Onsager's bound for 31 ions in a round harmonic trap

31 classical point ions move in three dimensions: 25 of kind A (charge q = 1, stiffness s = 1) and 6 of kind B (charge q = 2, stiffness s = 6). A pair at distance r has the energy qq′/r, and the trap gives each particle qsρ²/2, where ρ is its distance from the centre. Enclose the lowest energy E₀.

Bounds are rounded outwards (lower ones down, upper ones up). Percentage gaps come from the printed bounds.

Onsager's idea is to smear each charge over a ball of radius a. By Newton's theorem that can only lower the repulsions, and it adds the self-energy 3q²/(5a). The result is a charged fluid, whose energy is convex in its density, so it can't lie below the fluid's equilibrium.

The fluid. A layer that encloses the charge y balances at ρ³ = y/s, and adds (3/2)(sy²)^(1/3) per unit charge, whose integral is 0.9(sy⁵)^(1/3). Stiffer kinds lie inside, with empty gaps between them.
kind | y | ρ | energy
B | 0 to 12 | 0 to 1.26 | 102.864
A | 12 to 37 | 2.289 to 3.332 | 313.145
The total is 416.009.

Smearing also raises a particle's trap energy by (3/10)qsa². The two costs are least at a³ = q/s, when the ball has the fluid's density, and then total 0.9q²/a. The table uses the unrounded a.
kind | a | cost each | cost in all
A | 1 | 0.9 | 22.500
B | 0.6934 | 5.1921 | 31.153
Subtracting 53.653 gives E₀ ≥ 362.35.

The best of 300 numerical descents gives 362.35 ≤ E₀ ≤ 365.13. Its particles lie at these ρ:
kind | fluid | crystal | 2a | median distance to the nearest particle of any kind
A | 2.29–3.33 | 25 at 2.78–2.80 | 2.00 | 1.94
B | 0.00–1.26 | 6 at 0.82 | 1.39 | 1.16

Overlapping balls account for 2.7% of the gap (uncertified, from unrounded values): 26 AA pairs within 2.00, the closest at 1.87 (under 0.1%) and 12 BB pairs within 1.39, the closest at 1.16 (2.7%). The rest is the smeared crystal's energy above the fluid's. Relative to the correlation energy, 50.88, by which the crystal undercuts the 416.009 of the fluid, the gap is 5.5%. Other shapes, each at its best size, do no better:
smearing | lower bound | gap
hollow spheres | 359.67 | 11%
Gaussian clouds | 360.53 | 9.0%
balls of one radius, 0.796 | 360.63 | 8.8%

By the virial theorem the trap holds a third of E₀, so in any ground state its energy is between 120.78 and 121.71.